Bose–Hubbard model on the honeycomb lattice with second neighbours at fixed chemical potential: moment bootstrap

Each site of the infinite honeycomb lattice with second neighbours (short bonds to first and long bonds to second neighbours) holds any number of bosons, n = b†b. A site has 3 short bonds and 6 long bonds.
H = −Σ_short (b_i†b_j + h.c.) − ¼ Σ_long (b_i†b_j + h.c.) + (3/2) Σ n_i(n_i − 1) + ½ Σ n_i.
Bound e, the lowest energy per site over all particle numbers.

Bounds and proved ranges are rounded outwards (lower ends down, upper ends up). Gaps come from the rounded bounds.

For a first lower bound, dropping (b_i − b_j)†(b_i − b_j) ≥ 0 from every bond leaves (3/2)n(n − 1) − 4n on each site. For n = 0, 1, 2, … this convex function starts 0, −4, −5, −3, 2, so e ≥ −5.

Trial states give the upper bounds −3.206 from a mean-field product with ⟨n⟩ = 1.54 and |⟨b⟩| = 1.21; −3.227 from a product of clusters of 4 sites.

The bootstrap works with the moments of a large periodic lattice's ground state, which stays a ground state when averaged over the space group, complex conjugation and the global phase. Let 1 be a neighbour of site 0 across a short bond and 2 be a neighbour across a long bond, and average over the choices. Then
e = ½⟨n⟩ + (3/2)⟨b†²b²⟩ − 3⟨b₀†b₁⟩ − (3/2)⟨b₀†b₂⟩.
Minimizing this under constraints that the ground state obeys gives a lower bound. For any operators O, the matrix ⟨O†O′⟩ is positive (positivity), and ⟨[H, O]⟩ = 0 (stationarity). As no O can lower the energy, the matrix G(O, O′) = ½⟨O†[H, O′] + O′†[H, O]⟩ is positive too (stability). For example,
G(b, b) = −½⟨n⟩ − 3⟨b†²b²⟩ + 3⟨b₀†b₁⟩ + (3/2)⟨b₀†b₂⟩
G(b†, b†) = 1/2 + (13/2)⟨n⟩ + 3⟨b†²b²⟩ − 3⟨b₀†b₁⟩ − (3/2)⟨b₀†b₂⟩
G(n, n) = 3⟨b₀†b₁⟩ + (3/2)⟨b₀†b₂⟩
G(b², b²) = −4⟨b†²b²⟩ − 6⟨b†³b³⟩ + 6⟨b₀†²b₀b₁⟩ + 3⟨b₀†²b₀b₂⟩
G(b†b², b†b²) = −(7/2)⟨b†²b²⟩ − (19/2)⟨b†³b³⟩ − 3⟨b†⁴b⁴⟩ + 6⟨b₀†²b₀b₁⟩ + 3⟨b₀†²b₀b₂⟩ + 3⟨b₀†³b₀²b₁⟩ + (3/2)⟨b₀†³b₀²b₂⟩
G(b†², b†²) = 8 + 52⟨n⟩ + 40⟨b†²b²⟩ + 6⟨b†³b³⟩ − 12⟨b₀†b₁⟩ − 6⟨b₀†b₂⟩ − 6⟨b₀†²b₀b₁⟩ − 3⟨b₀†²b₀b₂⟩
G(b, b†b²) = −(7/2)⟨b†²b²⟩ − 3⟨b†³b³⟩ + 3⟨b₀†²b₀b₁⟩ + (3/2)⟨b₀†²b₀b₂⟩

The first rung is positivity for the operators 1, b₀², b₀³, and b, b† and n on site 0 and its 9 neighbours. Later rungs add stationarity and stability, which grow with the moments in use, and these groups of operators with their adjoints (not counting any that the first rung has):
hops (18 operators): b_i†b_j, n_j on bonds at site 0
cubics (92 operators): b_i, n_i b_i, n_i b_j, b_i†b_j² on the hops' bonds
pairs (37 operators): b_i², b_i b_j there
quartics (55 operators): b_i†²b_i², b_i†²b_i b_j, n_i n_j there
integers: ⟨O†(n₀ − m)(n₀ − m − 1)O′⟩ is positive, for m = 0…3 and O of degree 2 or less
Each dual certificate is checked in interval arithmetic. Its residual is controlled by a priori bounds ⟨b†ᵏbᵏ⟩ ≤ 2.4, 3.6, 6.8, 15, … for k = 1, 2, …, which follow from G(bᵏ, bᵏ) ≥ 0.

Each row keeps the earlier constraints. Where there was a choice, the first column shows the gap that each candidate would leave, and the best was taken. Gaps to −3.227 are relative to the size of the best trial state's hopping energy, which is 6.57.
gap if added | added | moments | largest matrix | e ≥ | gap | seconds (other candidates excluded)
– | first rung | 15 | 11 | −5.042 | 28% | 0.03
– | stationarity and stability | 27 | 11 | −5.042 | 28% | 0.05
hops 3.9%, cubics 5.3%, pairs 28%, quartics 20%, integers 27% | hops | 261 | 29 | −3.484 | 3.9% | 0.4
cubics 2.4%, pairs 2.9%, quartics 2.2%, integers 3.9% | quartics | 726 | 84 | −3.371 | 2.2% | 2
cubics 2.0%, pairs 2.2%, integers 2.1% | cubics | 2051 | 84 | −3.357 | 2.0% | 22
pairs 2.0%, integers 2.0% | pairs | 2051 | 84 | −3.357 | 2.0% | 24
– | integers | 2051 | 84 | −3.356 | 2.0% | 25
The last rung has 117 stationarity equations. Its gap is 3.0% without stability, 2.4% without hops, 2.4%* without quartics, 2.1% without cubics and still 2.0% without any one of pairs, integers or stationarity. An asterisk means that the solver stalled short of the optimum, and the entry is the best that was certified with those constraints or some of them.

Some optimal moments of the first and last rungs follow. They are uncertified, and quantities at an optimum use their unrounded values. Extremizing a moment on the last rung, with the energy held below the best trial state's, proves a range for it. A dash marks a first-rung moment that isn't in e, or a range that wasn't calculated.
moment | first rung | last rung | proved range
⟨n⟩ | 1.83 | 1.57 | 1.45 to 1.63
⟨b†²b²⟩ | 1.53 | 1.74 | 1.46 to 1.89
⟨b₀†b₁⟩ | 1.83 | 1.50 | 1.37 to 1.56
⟨b₀†b₂⟩ | 1.833 | 1.491 | –
⟨n₀n₁⟩ | – | 2.351 | –
⟨b†³b³⟩ | – | 1.310 | –
At the last optimum, G(b, b†b²)² ≤ G(b, b) G(b†b², b†b²) reads 1.23² ≤ 0.750 × 4.78. The density is strictly between 1 and 2, which excludes a Mott insulator of integer filling. Maximizing e under the same constraints, with no trial state, gives e ≤ −0.266. In all, −3.356 ≤ e ≤ −3.227. Fitted to the last rung's moments, the operator A ≈ b₀ + 0.25n₀b₀ − 0.55 Σ_short b_j + 0.12 Σ_long b_j + 0.017n₀ Σ_short b_j − 0.0042n₀ Σ_long b_j − 0.14 Σ_short n_j b_j + 0.017 Σ_long n_j b_j has ⟨A†A⟩ = 0.000034 before rounding, against 1.6 for its first term alone, so its square is a nearly tight constraint.

With stationarity, stability, hops, quartics and cubics added, at other chemical potentials:
coefficient of Σ n | e ≥ | trial state's e | ⟨n⟩
2 | −1.398 | −1.306 | 0.89 to 1.09
5/4 | −2.28 | −2.16 | 1.18 to 1.37
−1/4 | −4.64 | −4.49 | 1.72 to 1.90
−1 | −6.12 | −5.95 | 1.98 to 2.16